Example 1. Bounding the vertical ionization energy: trans-diazene, in 6-31+G

trans-diazene (H₂N₂, SMILES [H]/N=N/[H], with its heavy atoms numbered from the left). Its nuclei are fixed at these points, in Å:
H1 −0.637 −1.214 0
N2 0.188 −0.588 0
N3 −0.188 0.588 0
H4 0.637 1.214 0
We keep 12 electrons in 28 localized RHF/6-31+G orbitals, and freeze 4 core electrons. Filled in Hartree–Fock: 1 = σ(H1–N2), 2 = sp(N2), 3 = σ(N2–N3), 4 = πz(N2–N3), 5 = sp(N3), 6 = σ(N3–H4). Empty: 7 = σ*(H1–N2), 8 = σ*(N2–N3), 9 = πz*(N2–N3), 10 = σ*(N3–H4). Outer (empty, and beyond the valence shells): 11 = s on H1; 12–19 = s, s′, px, py, pz, px′, py′, pz′ on N2; 20–27 = s, s′, px, py, pz, px′, py′, pz′ on N3; 28 = s on H4.

H is the Hamiltonian in these orbitals, defined by its integrals rounded to doubles, and E(12) is its lowest singlet energy with 12 electrons and E(11) its lowest doublet energy with 11, in this finite basis and not the continuum. Energies are in millihartree, measured from the Hartree–Fock energy, rounded to −109.93440 hartree. Hartree–Fock means the solution that our iterations reach, which need not be the lowest. Bounds are proved, rounding errors included, and other numbers are only computed. The bounds on each energy are rounded outwards, and their sums and differences come from the printed numbers. A solve can stop short of its optimum, usually by under 0.1 millihartree, so two solves of the same program can differ slightly. We want D = E(11) − E(12).

On the diagonal of the Fock matrix, the highest occupied orbitals are πz(N2–N3) at −528, sp(N2) at −604 and sp(N3) at −604, and the lowest empty ones are πz*(N2–N3) at 170, σ*(H1–N2) at 525 and σ*(N3–H4) at 525. For E(11), the part of Hartree–Fock below is played by a low determinant that we get from it by removing 4↓.

A lower bound L comes from a semidefinite program that writes H − L as a sum of squares, plus terms that vanish at this electron number and spin. The P, Q and G conditions supply the squares O†O in which O is a sum of terms a_p a_q (P), of terms a†_p a†_q (Q), or of terms a†_p a_q and a constant (G). The T2′ condition supplies (C + u)†(C + u) + (C + v)(C + v)†, whose three-body parts cancel. Here C is a sum of cubic terms a†_p a_q a_r, and u and v are sums of single annihilators. For a singlet we use the doublet part of T2′, in which C has spin ½, and otherwise its terms that change S_z by ½, in the state with S_z = S. The dual program minimizes the energy over one- and two-electron density matrices that give the vanishing terms a zero mean and no allowed square a negative one. No real state need have these relaxed density matrices. A square's mean is a quadratic form in its coefficients, so each condition says that this form's matrix has no negative eigenvalue. To write it, we normal-order the terms with respect to Hartree–Fock, and count distinct products of spin-orbital operators as orthonormal.

Upper bounds come from selected-CI trial states. For each energy we try two or more choices of orbitals and starting point, suggested by a rough solve with T2′ in full, and keep the most promising.

Errors don't cancel when we bound each energy separately: a lower bound on D needs lower bounds on the energies that it adds and upper bounds on those that it subtracts. We first compute a series of bounds on each energy, from cheap to costly. To see which of them matter for D, we then start from the cheapest and bring in the others one at a time. Each step goes where the slack is, as judged from the bounds already in use. We estimate each energy as its trial state's plus the second-order perturbation correction, and a bound's slack as its distance from that estimate. If a lower bound passes the estimate, we measure the slack from that bound instead. Where a second-order correction has too many terms to sum, we estimate it from a random sample of them. Until the sign of D is proved, we aim to prove the sign of its present estimate. A lower bound is raised by allowing T2′ on more index triples pqr, with any u and v. Occupied means filled or half filled in Hartree–Fock, and outer orbitals are the empty ones beyond the valence shells. We give the lowest eigenvalue of that T2′ matrix at the previous lower bound's relaxed density matrices, in thousandths. A negative eigenvalue is a violation, and any above −0.05 is shown as 0.

We start with the smallest trial states, and the lower bounds from P, Q and G alone:
energy | determinants | in | upper bound | correction | estimate | lower bound
E(12) | 2,000 | natural orbitals | −229.95 | −24.07 | −254.02 | −316.49
E(11) | 3,000 | natural orbitals | 114.20 | −17.86 | 96.34 | 35.48
So D ≥ 35.48 + 229.95 = 265.43 and D ≤ 114.20 + 316.49 = 430.69, and we estimate D ≈ 350.36.

That already proves that removing an electron to leave a doublet costs energy. We go on to narrow the interval.

Step 1. The slack that we can reduce is 62.47 below E(12), 24.07 above E(12), 60.86 below E(11) and 17.86 above E(11).
We take the next lower bound on E(12), which allows T2′ on the 1008 triples with q and r occupied, where the lowest eigenvalue is −14.7. Then E(12) ≥ −298.51, which gains 17.98.
So D ≤ 114.20 + 298.51 = 412.71.

Step 2. The slack that we can reduce is 44.49 below E(12), 24.07 above E(12), 60.86 below E(11) and 17.86 above E(11).
We take the next lower bound on E(11), which allows T2′ on the 1008 triples with q and r occupied, where the lowest eigenvalue is −17.3. Then E(11) ≥ 55.44, which gains 19.96.
So D ≥ 55.44 + 229.95 = 285.39.

Step 3. The slack that we can reduce is 44.49 below E(12), 24.07 above E(12), 40.90 below E(11) and 17.86 above E(11).
We take the next lower bound on E(12), which allows T2′ on the 11304 triples with at least one index occupied, where the lowest eigenvalue is −23.6. Then E(12) ≥ −257.08, which gains 41.43.
So D ≤ 114.20 + 257.08 = 371.28.

Step 4. The slack that we can reduce is 3.06 below E(12), 24.07 above E(12), 40.90 below E(11) and 17.86 above E(11).
We take the next lower bound on E(11), which allows T2′ on the 11304 triples with at least one index occupied, where the lowest eigenvalue is −28.7. Then E(11) ≥ 91.54, which gains 36.10.
So D ≥ 91.54 + 229.95 = 321.49.

Step 5. The slack that we can reduce is 3.06 below E(12), 24.07 above E(12), 4.80 below E(11) and 17.86 above E(11).
We take the next trial state for E(12), of about 20,000 determinants. Then E(12) ≤ −244.34, which gains 14.39, and the correction of −7.96 makes the estimate −252.30.
So D ≥ 91.54 + 244.34 = 335.88.

Step 6. The slack that we can reduce is 4.78 below E(12), 7.96 above E(12), 4.80 below E(11) and 17.86 above E(11).
We take the next trial state for E(11), of about 30,000 determinants. Then E(11) ≤ 101.01, which gains 13.19, and the correction of −4.96 makes the estimate 96.05.
So D ≤ 101.01 + 257.08 = 358.09.

Step 7. The slack that we can reduce is 4.78 below E(12), 7.96 above E(12), 4.51 below E(11) and 4.96 above E(11).
We take the next trial state for E(12), of about 100,000 determinants. Then E(12) ≤ −249.12, which gains 4.78, and the correction of −3.06 makes the estimate −252.18.
So D ≥ 91.54 + 249.12 = 340.66.

Step 8. The slack that we can reduce is 4.90 below E(12), 3.06 above E(12), 4.51 below E(11) and 4.96 above E(11).
We take the next trial state for E(11), of about 590,000 determinants. Then E(11) ≤ 96.54, which gains 4.47, and the correction of −0.44 makes the estimate 96.10.
So D ≤ 96.54 + 257.08 = 353.62.

Step 9. The slack that we can reduce is 4.90 below E(12), 3.06 above E(12), 4.56 below E(11) and 0.44 above E(11).
We take the next lower bound on E(12), which allows T2′ on all 21952 triples, where the lowest eigenvalue is −1.4. Then E(12) ≥ −254.04, which gains 3.04.
So D ≤ 96.54 + 254.04 = 350.58.

Step 10. The slack that we can reduce is 3.06 above E(12), 4.56 below E(11) and 0.44 above E(11).
We take the next lower bound on E(11), which allows T2′ on all 21952 triples, where the lowest eigenvalue is −1.4. Then E(11) ≥ 93.83, which gains 2.29.
So D ≥ 93.83 + 249.12 = 342.95.

Step 11. The slack that we can reduce is 3.06 above E(12) and 0.44 above E(11).
We take the next trial state for E(12), of about 500,000 determinants. Then E(12) ≤ −251.26, which gains 2.14, and the correction of −0.83 makes the estimate −252.09.
So D ≥ 93.83 + 251.26 = 345.09.

Step 12. The slack that we can reduce is 0.83 above E(12) and 0.44 above E(11).
We take the next trial state for E(12), of about 2.3 million determinants. Then E(12) ≤ −251.94, which gains 0.68, and the correction of −0.27 makes the estimate −252.21.
So D ≥ 93.83 + 251.94 = 345.77.

Step 13. The slack that we can reduce is 0.44 above E(11).
We take the next trial state for E(11), of about 2.3 million determinants. Then E(11) ≤ 96.21, which gains 0.33, and the correction of −0.10 makes the estimate 96.11.
So D ≤ 96.21 + 254.04 = 350.25.

In the end 345.77 ≤ D ≤ 350.25, which is about 9.41 to 9.53 eV. The estimated slack that remains is 4.11 in the lower bounds and 0.37 in the upper bounds.

From the best trial state for E(12) to that for E(11), the occupations that change most are sp(N2) by −0.43 and sp(N3) by −0.43.

Example 2. Bounding the singlet–triplet gap: cis-diazene with its N2–N3 bond stretched to 1.35 Å, in 6-31G

The definitions and methods carry over from above, with every symbol now referring to this example.

cis-diazene (H₂N₂, SMILES [H]/N=N\[H], with its heavy atoms numbered from the left), with its N2–N3 bond stretched from 1.20 to 1.35 Å. Its nuclei are fixed at these points, in Å:
H1 0 −1.182 −0.799
N2 0 −0.675 0.114
N3 0 0.675 0.114
H4 0 1.182 −0.799
We keep 12 electrons in 20 localized RHF/6-31G orbitals, and freeze 4 core electrons. Filled in Hartree–Fock: 1 = σ(H1–N2), 2 = sp(N2), 3 = σ(N2–N3), 4 = πx(N2–N3), 5 = sp(N3), 6 = σ(N3–H4). Empty: 7 = σ*(H1–N2), 8 = σ*(N2–N3), 9 = πx*(N2–N3), 10 = σ*(N3–H4). Outer (empty, and beyond the valence shells): 11 = s on H1; 12–15 = s, px, py, pz on N2; 16–19 = s, px, py, pz on N3; 20 = s on H4.

H is the Hamiltonian in these orbitals, defined by its integrals rounded to doubles, and E(singlet) and E(triplet) are its lowest energies at those spins, in this finite basis and not the continuum. Energies are in millihartree, measured from the Hartree–Fock energy, rounded to −109.89218 hartree. We want D = E(triplet) − E(singlet).

On the diagonal of the Fock matrix, the highest occupied orbitals are πx(N2–N3) at −482, sp(N2) at −609 and sp(N3) at −609, and the lowest empty ones are πx*(N2–N3) at 127, σ*(H1–N2) at 510 and σ*(N3–H4) at 510. For E(triplet), the part of Hartree–Fock below is played by a low determinant that we get from it by removing 4↓ and adding 9↑.

We start with the smallest trial states, and the lower bounds from P, Q and G alone:
energy | determinants | in | upper bound | correction | estimate | lower bound
E(singlet) | 2,000 | natural orbitals | −245.45 | −23.26 | −268.71 | −333.40
E(triplet) | 992 | natural orbitals | −139.85 | −53.91 | −193.76 | −249.13
So D ≥ −249.13 + 245.45 = −3.68 and D ≤ −139.85 + 333.40 = 193.55, and we estimate D ≈ 74.95.

Step 1, aiming to prove D > 0. The slack that we can reduce is 23.26 above E(singlet) and 55.37 below E(triplet).
We take the next lower bound on E(triplet), which allows T2′ on the 980 triples with q and r occupied, where the lowest eigenvalue is −28.1. Then E(triplet) ≥ −227.53, which gains 21.60.
So D ≥ −227.53 + 245.45 = 17.92.

That proves that the singlet lies below the triplet. We go on to narrow the interval.

Step 2. The slack that we can reduce is 64.69 below E(singlet), 23.26 above E(singlet), 33.77 below E(triplet) and 53.91 above E(triplet).
We take the next lower bound on E(singlet), which allows T2′ on the 720 triples with q and r occupied, where the lowest eigenvalue is −15.7. Then E(singlet) ≥ −316.10, which gains 17.30.
So D ≤ −139.85 + 316.10 = 176.25.

Step 3. The slack that we can reduce is 47.39 below E(singlet), 23.26 above E(singlet), 33.77 below E(triplet) and 53.91 above E(triplet).
We take the next trial state for E(triplet), of about 5,000 determinants. Then E(triplet) ≤ −171.30, which gains 31.45, and the correction of −19.33 makes the estimate −190.63.
So D ≤ −171.30 + 316.10 = 144.80.

Step 4. The slack that we can reduce is 47.39 below E(singlet), 23.26 above E(singlet), 36.90 below E(triplet) and 19.33 above E(triplet).
We take the next lower bound on E(singlet), which allows T2′ on the 4000 triples with at most one outer index, where the lowest eigenvalue is −21.8. Then E(singlet) ≥ −278.87, which gains 37.23.
So D ≤ −171.30 + 278.87 = 107.57.

Step 5. The slack that we can reduce is 10.16 below E(singlet), 23.26 above E(singlet), 36.90 below E(triplet) and 19.33 above E(triplet).
We take the next lower bound on E(triplet), which allows T2′ on the 4000 triples with at most one outer index, where the lowest eigenvalue is −20.8. Then E(triplet) ≥ −199.59, which gains 27.94.
So D ≥ −199.59 + 245.45 = 45.86.

Step 6. The slack that we can reduce is 10.16 below E(singlet), 23.26 above E(singlet), 8.96 below E(triplet) and 19.33 above E(triplet).
We take the next trial state for E(singlet), of about 40,000 determinants. Then E(singlet) ≤ −262.47, which gains 17.02, and the correction of −5.43 makes the estimate −267.90.
So D ≥ −199.59 + 262.47 = 62.88.

Step 7. The slack that we can reduce is 10.97 below E(singlet), 5.43 above E(singlet), 8.96 below E(triplet) and 19.33 above E(triplet).
We take the next trial state for E(triplet), of about 25,000 determinants. Then E(triplet) ≤ −181.18, which gains 9.88, and the correction of −8.40 makes the estimate −189.58.
So D ≤ −181.18 + 278.87 = 97.69.

Step 8. The slack that we can reduce is 10.97 below E(singlet), 5.43 above E(singlet), 10.01 below E(triplet) and 8.40 above E(triplet).
We take the next lower bound on E(singlet), which allows T2′ on all 8000 triples, where the lowest eigenvalue is −3.6. Then E(singlet) ≥ −270.02, which gains 8.85.
So D ≤ −181.18 + 270.02 = 88.84.

Step 9. The slack that we can reduce is 5.43 above E(singlet), 10.01 below E(triplet) and 8.40 above E(triplet).
We take the next lower bound on E(triplet), which allows T2′ on all 8000 triples, where the lowest eigenvalue is −3.8. Then E(triplet) ≥ −191.35, which gains 8.24.
So D ≥ −191.35 + 262.47 = 71.12.

Step 10. The slack that we can reduce is 5.43 above E(singlet) and 8.40 above E(triplet).
We take the next trial state for E(triplet), of about 250,000 determinants. Then E(triplet) ≤ −187.58, which gains 6.40, and the correction of −1.62 makes the estimate −189.20.
So D ≤ −187.58 + 270.02 = 82.44.

Step 11. The slack that we can reduce is 5.43 above E(singlet) and 1.62 above E(triplet).
We take the next trial state for E(singlet), of about 400,000 determinants. Then E(singlet) ≤ −266.85, which gains 4.38, and the correction of −0.89 makes the estimate −267.74.
So D ≥ −191.35 + 266.85 = 75.50.

Step 12. The slack that we can reduce is 0.89 above E(singlet) and 1.62 above E(triplet).
We take the next trial state for E(triplet), of about 2.4 million determinants. Then E(triplet) ≤ −189.04, which gains 1.46, and the correction of −0.14 makes the estimate −189.18.
So D ≤ −189.04 + 270.02 = 80.98.

Step 13. The slack that we can reduce is 0.89 above E(singlet).
We take the next trial state for E(singlet), of about 2.3 million determinants. Then E(singlet) ≤ −267.55, which gains 0.70, and the correction of −0.15 makes the estimate −267.70.
So D ≥ −191.35 + 267.55 = 76.20.

In the end 76.20 ≤ D ≤ 80.98, which is about 2.07 to 2.20 eV. The estimated slack that remains is 4.49 in the lower bounds and 0.29 in the upper bounds.

From the best trial state for E(singlet) to that for E(triplet), the occupations that change most are πx*(N2–N3) by +0.88, sp(N2) by −0.40, sp(N3) by −0.40, σ(H1–N2) by −0.09 and σ(N3–H4) by −0.09.

Example 3. Bounding the vertical ionization energy: FeH₂⁺ (sextet), in 6-31G

The definitions and methods carry over from above, with every symbol now referring to this example.

FeH₂⁺, linear at the metal. Its nuclei are fixed at these points, in Å:
Fe 0 0 0
H2 0 0 1.6
H3 0 0 −1.6
We keep 9 electrons in 22 localized ROHF/6-31G orbitals of the sextet, and freeze 18 core electrons. Filled in Hartree–Fock: 1 = dyz(Fe), 2 = σ(H2–Fe–H3). Half filled: 3 = d(Fe), 4 = dxy(Fe), 5 = dxz(Fe), 6 = d′(Fe), 7 = s(H2) − s(H3). Empty: 8 = σ*(H2–Fe–H3). Outer (empty, and beyond the valence shells): 9–20 = s, px, py, pz, px′, py′, pz′, dxy, dyz, dz², dxz, dx²−y² on Fe; 21 = s on H2; 22 = s on H3.

H is the Hamiltonian in these orbitals, defined by its integrals rounded to doubles, and E(9) is its lowest sextet energy with 9 electrons and E(8) its lowest quintet energy with 8, in this finite basis and not the continuum. Energies are in millihartree, measured from the Hartree–Fock energy, rounded to −1263.02158 hartree. We want D = E(8) − E(9).

On the diagonal of the Fock matrix, the highest occupied orbitals are σ(H2–Fe–H3)↓ at −614, s(H2) − s(H3)↑ at −727 and dyz(Fe)↓ at −761, and the lowest empty ones are s(H2) − s(H3)↓ at −322, outer px(Fe)↑ at −103 and outer py(Fe)↑ at −87. For E(8), the part of Hartree–Fock below is played by a low determinant that we get from it by removing 7↑.

We take the state with S_z = S, and use the terms of T2′ that change S_z by ½.

We start with the smallest trial states, and the lower bounds from P, Q and G alone:
energy | determinants | in | upper bound | correction | estimate | lower bound
E(9) | 975 | natural orbitals | −108.69 | −10.36 | −119.05 | −150.14
E(8) | 2,000 | natural orbitals | 501.46 | −1.77 | 499.69 | 460.65
So D ≥ 460.65 + 108.69 = 569.34 and D ≤ 501.46 + 150.14 = 651.60, and we estimate D ≈ 618.74.

That already proves that removing an electron to leave a quintet costs energy. We go on to narrow the interval.

Step 1. The slack that we can reduce is 31.09 below E(9), 10.36 above E(9), 39.04 below E(8) and 1.77 above E(8).
We take the next lower bound on E(8), which allows T2′ on the 1944 triples with at least two indices occupied, where the lowest eigenvalue is −19.5. Then E(8) ≥ 473.27, which gains 12.62.
So D ≥ 473.27 + 108.69 = 581.96.

Step 2. The slack that we can reduce is 31.09 below E(9), 10.36 above E(9), 26.42 below E(8) and 1.77 above E(8).
We take the next lower bound on E(9), which allows T2′ on the 2548 triples with at least two indices occupied, where the lowest eigenvalue is −29.2. Then E(9) ≥ −131.13, which gains 19.01.
So D ≤ 501.46 + 131.13 = 632.59.

Step 3. The slack that we can reduce is 12.08 below E(9), 10.36 above E(9), 26.42 below E(8) and 1.77 above E(8).
We take the next lower bound on E(8), which allows T2′ on the 3200 triples with at most one outer index, where the lowest eigenvalue is −26.6. Then E(8) ≥ 483.46, which gains 10.19.
So D ≥ 483.46 + 108.69 = 592.15.

Step 4. The slack that we can reduce is 12.08 below E(9), 10.36 above E(9), 16.23 below E(8) and 1.77 above E(8).
We take the next lower bound on E(8), which allows T2′ on all 10648 triples, where the lowest eigenvalue is −2.7. Then E(8) ≥ 486.83, which gains 3.37.
So D ≥ 486.83 + 108.69 = 595.52.

Step 5. The slack that we can reduce is 12.08 below E(9), 10.36 above E(9) and 1.77 above E(8).
We take the next lower bound on E(9), which allows T2′ on the 3200 triples with at most one outer index, where the lowest eigenvalue is −4.3. Then E(9) ≥ −128.15, which gains 2.98.
So D ≤ 501.46 + 128.15 = 629.61.

Step 6. The slack that we can reduce is 9.10 below E(9), 10.36 above E(9) and 1.77 above E(8).
We take the next trial state for E(9), of about 4,900 determinants. Then E(9) ≤ −116.73, which gains 8.04, and the correction of −1.31 makes the estimate −118.04.
So D ≥ 486.83 + 116.73 = 603.56.

Step 7. The slack that we can reduce is 10.11 below E(9), 1.31 above E(9) and 1.77 above E(8).
We take the next lower bound on E(9), which allows T2′ on all 10648 triples, where the lowest eigenvalue is −4.4. Then E(9) ≥ −121.67, which gains 6.48.
So D ≤ 501.46 + 121.67 = 623.13.

Step 8. The slack that we can reduce is 1.31 above E(9) and 1.77 above E(8).
We take the next trial state for E(8), of about 10,000 determinants. Then E(8) ≤ 499.91, which gains 1.55, and the correction of −0.16 makes the estimate 499.75.
So D ≤ 499.91 + 121.67 = 621.58.

Step 9. The slack that we can reduce is 1.31 above E(9) and 0.16 above E(8).
We take the next trial state for E(9), of about 49,000 determinants. Then E(9) ≤ −117.98, which gains 1.25, and the correction of −0.10 makes the estimate −118.08.
So D ≥ 486.83 + 117.98 = 604.81.

Step 10. The slack that we can reduce is 0.16 above E(8).
We take the next trial state for E(8), of about 200,000 determinants. Then E(8) ≤ 499.76, which gains 0.15, and the correction of 0.00 makes the estimate 499.76.
So D ≤ 499.76 + 121.67 = 621.43.

In the end 604.81 ≤ D ≤ 621.43, which is about 16.46 to 16.91 eV. The estimated slack that remains is 16.52 in the lower bounds and 0.10 in the upper bounds.

From the best trial state for E(9) to that for E(8), the occupations that change most are dyz(Fe) by +0.99, s(H2) − s(H3) by −0.93, σ(H2–Fe–H3) by −0.53 and d′(Fe) by −0.41.